Energy bounds for the spin-½ Heisenberg chain with bonds from the substitution A → AB, B → AAAB

An infinite chain has spins Sₙ of length ½ (ħ = 1). A bond of type A adds Sₙ·Sₙ₊₁ to H, and one of type B adds −Sₙ·Sₙ₊₁. The letters are those of the infinite word that A → AB, B → AAAB generates. Bound the ground-state energy per site, e.

Bounds are rounded outwards (lower ones down, upper ones up). Gaps come from the printed bounds.

The word begins ABAAABABABABAAABABAAABAB. The letter counts transform by [[1, 3], [1, 1]], with leading eigenvalue 1 + √3, so A and B have frequencies (3 − √3)/2 and (−1 + √3)/2. Counting longer words in the substituted ones gives theirs likewise. Share each term equally among the windows of three spins that hold it. H is the sum of the windows' operators, so e is at least the mean of their lowest levels.

bonds | frequency | operator | lowest level
AA | 2 − √3 | 0.5 S₁·S₂ + 0.5 S₂·S₃ | −0.5
AB | (−1 + √3)/2 | 0.5 S₁·S₂ − 0.5 S₂·S₃ | −√3/4 ≈ −0.4330
BA | (−1 + √3)/2 | −0.5 S₁·S₂ + 0.5 S₂·S₃ | −√3/4 ≈ −0.4330

So e ≥ −0.4510.

On four spins equal shares give −0.4544. Shares may depend on the word, if they still add up along the chain. These optimized and rounded ones do better:

bonds | frequency | operator | lowest level
AAA | (2 − √3)/2 | 0.3 S₁·S₂ + 0.4 S₂·S₃ + 0.3 S₃·S₄ | −(5 + 2√7)/20 ≈ −0.5146
AAB | (2 − √3)/2 | 0.3 S₁·S₂ + 0.7 S₂·S₃ − 0.5 S₃·S₄ | −0.6222
ABA | (−1 + √3)/2 | 0 | 0
BAA | (2 − √3)/2 | −0.5 S₁·S₂ + 0.7 S₂·S₃ + 0.3 S₃·S₄ | −0.6222
BAB | (−3 + 2√3)/2 | −0.5 S₁·S₂ + S₂·S₃ − 0.5 S₃·S₄ | −√3/2 ≈ −0.8660

So e ≥ −0.4367.

On five spins equal shares give −0.4368. These optimized and rounded ones do better:

bonds | frequency | operator | lowest level
AAAB | (2 − √3)/2 | 0.1 S₁·S₂ + 0.4 S₂·S₃ + 0.6 S₃·S₄ − 0.3 S₄·S₅ | −0.61164
AABA | (2 − √3)/2 | 0.1 S₁·S₂ + 0.2 S₂·S₃ − 0.2 S₃·S₄ + 0.1 S₄·S₅ | −0.25664
ABAA | (2 − √3)/2 | 0.1 S₁·S₂ − 0.2 S₂·S₃ + 0.2 S₃·S₄ + 0.1 S₄·S₅ | −0.25664
ABAB | (−3 + 2√3)/2 | 0.1 S₁·S₂ − 0.3 S₂·S₃ + 0.4 S₃·S₄ − 0.2 S₄·S₅ | −0.41684
BAAA | (2 − √3)/2 | −0.3 S₁·S₂ + 0.6 S₂·S₃ + 0.4 S₃·S₄ + 0.1 S₄·S₅ | −0.61164
BABA | (−3 + 2√3)/2 | −0.2 S₁·S₂ + 0.4 S₂·S₃ − 0.3 S₃·S₄ + 0.1 S₄·S₅ | −0.41684

So e ≥ −0.4262.

From above, cut the chain into blocks in symmetrized ground states, so that cut bonds average to zero. For example, open blocks have ground energies −0.750 for A, −0.250 for B, −1.616 for AAA, −1.202 for AAB, −1.573 for ABA and −1.073 for BAB. Optimized cuts give e ≤ −0.37499 for blocks of up to 2 spins, −0.396 for 4, −0.404 for 6, −0.408 for 8, −0.4104 for 10, −0.4116 for 12 and −0.4129 for 14. With up to six, the main blocks are AAABA (51% of the spins), ABAAA (29%) and ABABA (15%). After 7 substitutions A and B become blocks of 896 and 1552 spins that tile the chain with the frequencies of A and B. On them, matrix-product states of bond dimension 16 have energies of at most −375.165 and −649.905, so the mean energy over the mean length gives e ≤ −0.41873.

In the optimized lower bounds below, each window may pass to the next any operator on their common spins, which can beat the shares printed above. A gap is the distance to −0.41873, as a fraction of |e| ≈ 0.41873.

spins | words | equal shares | gap | optimized | gap | time
3 | 3 | −0.4510 | 7.7% | −0.4510 | 7.7% | 0.1 s
4 | 5 | −0.4544 | 8.5% | −0.4366 | 4.3% | 0.2 s
5 | 6 | −0.4368 | 4.3% | −0.4251 | 1.5% | 0.3 s
6 | 7 | −0.439 | 4.8% | −0.4244 | 1.4% | 0.5 s
7 | 8 | −0.431 | 2.9% | −0.4201 | 0.33% | 0.8 s
8 | 10 | −0.431 | 2.9% | −0.41943 | 0.17% | 4 s

Hence −0.41943 ≤ e ≤ −0.41873. The lower bound comes from the optimized windows of eight spins in this table, by a separate certificate that is not printed.